Free energy of the Ising antiferromagnet in a field on the king's-move lattice

The infinite king's-move lattice has a site at each integer (x,y). Bonds join sites that differ by (1,0), (0,1), (1,−1) or (1,1). Each site has a spin + or −, and δᵢⱼ is 1 for equal spins and 0 otherwise, while uᵢ is 1 for + and 0 for −. The Boltzmann weight has a factor (2/3)^δᵢⱼ for each bond and 4^uᵢ for each site. Up to a shift of the energy's zero, that is H = −ΣJσᵢσⱼ − hΣσᵢ with βJ = −0.203 and βh = 0.693. Bound κ = lim Z^(1/N), where Z sums these weights on a rectangle of N sites with free boundaries. The free energy per site is −kT ln κ.

Bounds are rounded outwards (lower ones down, upper ones up), and the gaps between them come from the printed numbers.

Let λₙ and μₙ be the growth factors of Z per row on an open strip and on a cylinder, with rows of n sites. Building Z column by column instead uses a matrix S that is symmetric, because the weights are mirror symmetric. Rayleigh's principle for S, with half of a strip as trial vector, gives κ^(n−m) ≥ λₙ/λₘ for odd m < n, and tr Sⁿ gives κⁿ ≤ μₙ for even n (Calkin–Wilf).

Each growth factor is the top eigenvalue of a transfer matrix T. Rows equivalent under spatial symmetry form one class. Entry (i, j) sums the weights of all rows of class j that can follow one of class i.

Strip of 1, on +, −: 3T = [8 3; 12 2], so λ₁ = (5 + 3√5)/3 ≈ 3.9027.
Strip of 2, on ++, +−, −−: 243T = [512 864 162; 1152 864 72; 2592 864 32] maps (25, 31, 49) to (47522, 59112, 93152), so 47522/25 ≤ 243λ₂ ≤ 59112/31. Numerically, λ₂ ≈ 7.8345.
Cylinder of 2, joined both ways round, on ++, +−, −−: 6561T = [4096 15552 2916; 13824 16848 864; 46656 15552 256] maps (13, 16, 29) to (386644, 474336, 862784), so 474336/16 ≤ 6561μ₂ ≤ 862784/29. Numerically, μ₂ ≈ 4.5250.
Strip of 3, on +++, ++−, +−+, +−−, −+−, −−−: 19683T = [32768 55296 62208 46656 23328 8748; 73728 89856 62208 33696 23328 3888; 110592 82944 93312 31104 15552 2592; 248832 134784 93312 22464 15552 1152; 165888 124416 62208 20736 23328 1728; 559872 186624 93312 13824 15552 512] maps (13, 15, 17, 24, 19, 38) to (4208360, 4763520, 5408640, 7721280, 6086880, 12310720), so 4763520/15 ≤ 19683λ₃ ≤ 12310720/38. Numerically, λ₃ ≈ 16.275.

Each eigenvalue lies between a Rayleigh quotient and the largest ratio (Tv)ᵢ/vᵢ of a positive vector (Collatz–Wielandt), and what follows uses those enclosures unrounded, or the exact values. The table skips some odd n, takes the best m, and gives the least gap so far in ln κ over the estimated entropy, Δ ≈ 0.620 per site.
n | m | κ ≥ | κ ≤ | gap/Δ | time
2 | 1 | 2.0074 | 2.1273 | 9.4% | <0.01 s
3 | 1 | 2.0420 | – | 6.6% | <0.01 s
4 | 3 | 2.0474 | 2.0608 | 1.1% | <0.01 s
5 | 3 | 2.0537 | – | 0.56% | <0.01 s
6 | 5 | 2.0546 | 2.0568 | 0.17% | <0.01 s
8 | 7 | 2.05596 | 2.05632 | 0.028% | <0.01 s
10 | 9 | 2.056211 | 2.056274 | 0.0049% | <0.01 s
12 | 11 | 2.056256 | 2.056268 | 0.00094% | 0.03 s
14 | 13 | 2.0562647 | 2.0562668 | 0.00016% | 0.1 s
16 | 15 | 2.05626628 | 2.05626665 | 2.9×10⁻⁵% | 0.7 s

Parity matters here: λ₃/λ₂ = 2.077 exceeds κ and μ₃^(1/3) = 2.043 is below κ. The trial vector may also weight the states +, − along each side of the strip: (3, 4) lifts √(λ₃/λ₁) from 2.0420 to 2.0533, and (3, 4) lifts √(λ₅/λ₃) from 2.053747 to 2.056189.

Altogether 0.72089185 ≤ ln κ ≤ 0.72089204. With all weights raised to the powers 1 ∓ 0.001, μ₁₆ gives κ ≤ 2.05605887 and κ ≤ 2.05647464. As ln κ is convex in that power, chords to κ ≥ 2.05626628 bound its slope, the mean log weight per site: 0.10087 ≤ ⟨ln w⟩ ≤ 0.10133. So the entropy has 0.61956 ≤ ln κ − ⟨ln w⟩ ≤ 0.62003.